²⁰Ne in the p1/2–s1/2–d5/2 shell model with a surface delta force, spin 0

²⁰Ne is modelled as four protons and four neutrons outside an inert ¹²C core, in the finite basis of the orbits 0p1/2, 1s1/2 and 0d5/2 at ε = 0, 3.1 and 3.9 MeV. They interact only through the surface delta force −4πA δ(Ω₁₂), with all radial integrals set to 1 and A = 1.2 MeV. Bound E, the lowest of the 256 levels with spin I = 0 and either parity.

Bounds are rounded outwards (lower ones down, upper ones up). Gaps come from the printed numbers, and each set of other percentages is rounded to sum to 100%.

Diagonal elements of the interaction V, in MeV:
p1/2–p1/2, J = 0, 1: −1.20, −1.20
p1/2–s1/2, J = 0, 1: −2.40, −1.60 (T = 0) and 0, −0.80 (T = 1)
p1/2–d5/2, J = 2, 3: −2.40, −1.37 (T = 0) and 0, −1.03 (T = 1)
s1/2–s1/2, J = 0, 1: −1.20, −1.20
s1/2–d5/2, J = 2, 3: −0.96, −2.40 (T = 0) and −1.44, 0 (T = 1)
d5/2–d5/2, J = 0…5: −3.60, −1.95, −0.82, −1.10, −0.34, −1.71
Between J = 0 pairs in p1/2, s1/2, d5/2, V ≈ [−1.20, −1.20, −2.08; −1.20, −1.20, −2.08; −2.08, −2.08, −3.60].

Average over all determinants of protons (p1/2)² (s1/2)², neutrons (p1/2)² (s1/2)². Pair counts times means of the unrounded V, isospin 0 then 1, are 3·(−1.200) + 3·(−1.200) for p1/2–p1/2, 4·(−1.800) + 12·(−0.600) for p1/2–s1/2 and 3·(−1.200) + 3·(−1.200) for s1/2–s1/2. With Σε = 12.4, this centroid, taken without regard to spin, is −16.40.

H is the sum over 28 pairs of V + (ε₁ + ε₂)/7, whose lowest eigenvalues, with their (J, T), are at least −5.189 (0⁺, 1), −2.735 (1⁺, 0), −2.436 (3⁺, 0) and −1.958 (0⁻, 0). So E ≥ 28·(−5.189) ≥ −145.30. By Yang's bound one pair state holds at most 8·14/(2·20) = 14/5 pairs, so filling the multiplets gives E ≥ (42/5)·(−5.189) + (42/5)·(−2.735) + (56/5)·(−2.436) ≥ −93.85.

Minimizing ⟨H⟩ over two-body density matrices that obey necessary conditions gives a lower bound. Coupled to good angular momentum, the matrix has 30 entries, with ⟨I²⟩ = 0. D, Q and G require ⟨O†O⟩ ≥ 0 for O = aa, a†a† and a†a, and T1 and T2 require ⟨O†O + OO†⟩ ≥ 0 for a†a†a† and a†a†a, in blocks labelled by the rank, parity and isospin of O. Where a row's optimum clearly violates a block not yet imposed, one is named.
conditions | blocks, largest size | E ≥ | gap | violated eigenvalue | time
D | 16, 3 | −104.14 | 586% | G(1⁺, 0): −3.6 | 20 ms
DQ | 32, 3 | −103.75 | 583% | G(1⁺, 0): −3.0 | 30 ms
DG | 36, 3 | −35.79 | 52% | Q(1⁺, 0): −0.14 | 30 ms
DQG | 52, 3 | −35.31 | 48% | T2(3/2⁺, 1/2): −0.22 | 40 ms
+T1 | 75, 8 | −35.09 | 46% | T2(3/2⁺, 1/2): −0.19 | 70 ms
+T2 | 102, 24 | −29.77 | 4.5% | – | 0.2 s
From above, diagonalization in the better parity sector (2,718 states, 80 ms) gives −29.19. So −29.77 ≤ E ≤ −29.19 MeV, with the lower bound from the +T2 row, whose own certificate isn't printed. Gaps to that upper bound are shares of 12.79 MeV, the trial state's gain below the centroid.

In the trial state, the DQG certificate's squares make up its gap of 6.12 MeV (G 73%, D 22%, Q 5%). Of its 20 G blocks, these matter most. Listed, from unrounded values, are the lowest eigenvalue at the DQ optimum, the MeV lost if the block is dropped, its squares' value in the trial state, and the main transitions in its leading square (where that is well determined).
block | eigenvalue | loss | value | transitions
(0⁺, 1) | −0.60 | 14 | 0.01 | 63% d5/2→d5/2, 20% p1/2→p1/2, 17% s1/2→s1/2
(1⁺, 0) | −3.00 | 3.3 | 0.16 | –
(3⁺, 0) | −1.47 | 3.0 | 0.64 | 46% d5/2→s1/2, 27% d5/2→d5/2, 27% s1/2→d5/2
(1⁺, 1) | −0.98 | 2.2 | 0.92 | 39% s1/2→s1/2, 37% d5/2→d5/2, 24% p1/2→p1/2
(1⁻, 0) | −2.79 | 1.6 | 0.27 | 64% s1/2→p1/2, 36% p1/2→s1/2
(2⁻, 0) | −1.58 | 1.5 | 0.30 | 79% d5/2→p1/2, 21% p1/2→d5/2
(3⁻, 0) | −1.58 | 1.5 | 0.60 | 65% d5/2→p1/2, 35% p1/2→d5/2
(3⁺, 1) | −0.23 | 0.99 | 1.10 | 42% d5/2→d5/2, 36% d5/2→s1/2, 22% s1/2→d5/2

The orbits' occupations (uncertified), and the number of pairs in the fullest J = 0 isotriplet:
optimum | p1/2 | s1/2 | d5/2 | pairs
DQ | 2.00 | 1.74 | 4.26 | 19.98
DQG | 2.42 | 1.70 | 3.88 | 3.03
+T1 | 2.70 | 1.63 | 3.67 | 3.11
+T2 | 3.29 | 1.61 | 3.11 | 2.99
diagonalization | 3.34 | 1.65 | 3.01 | 3.01

With ⟨H⟩ ≤ −29.19 added, the last rung proves that the lowest state has, on average, 2.70 to 3.73 nucleons in p1/2, 0.99 to 2.28 in s1/2 and 2.34 to 3.89 in d5/2. So s1/2 holds at least 1.72 fewer than the 4 of simple filling.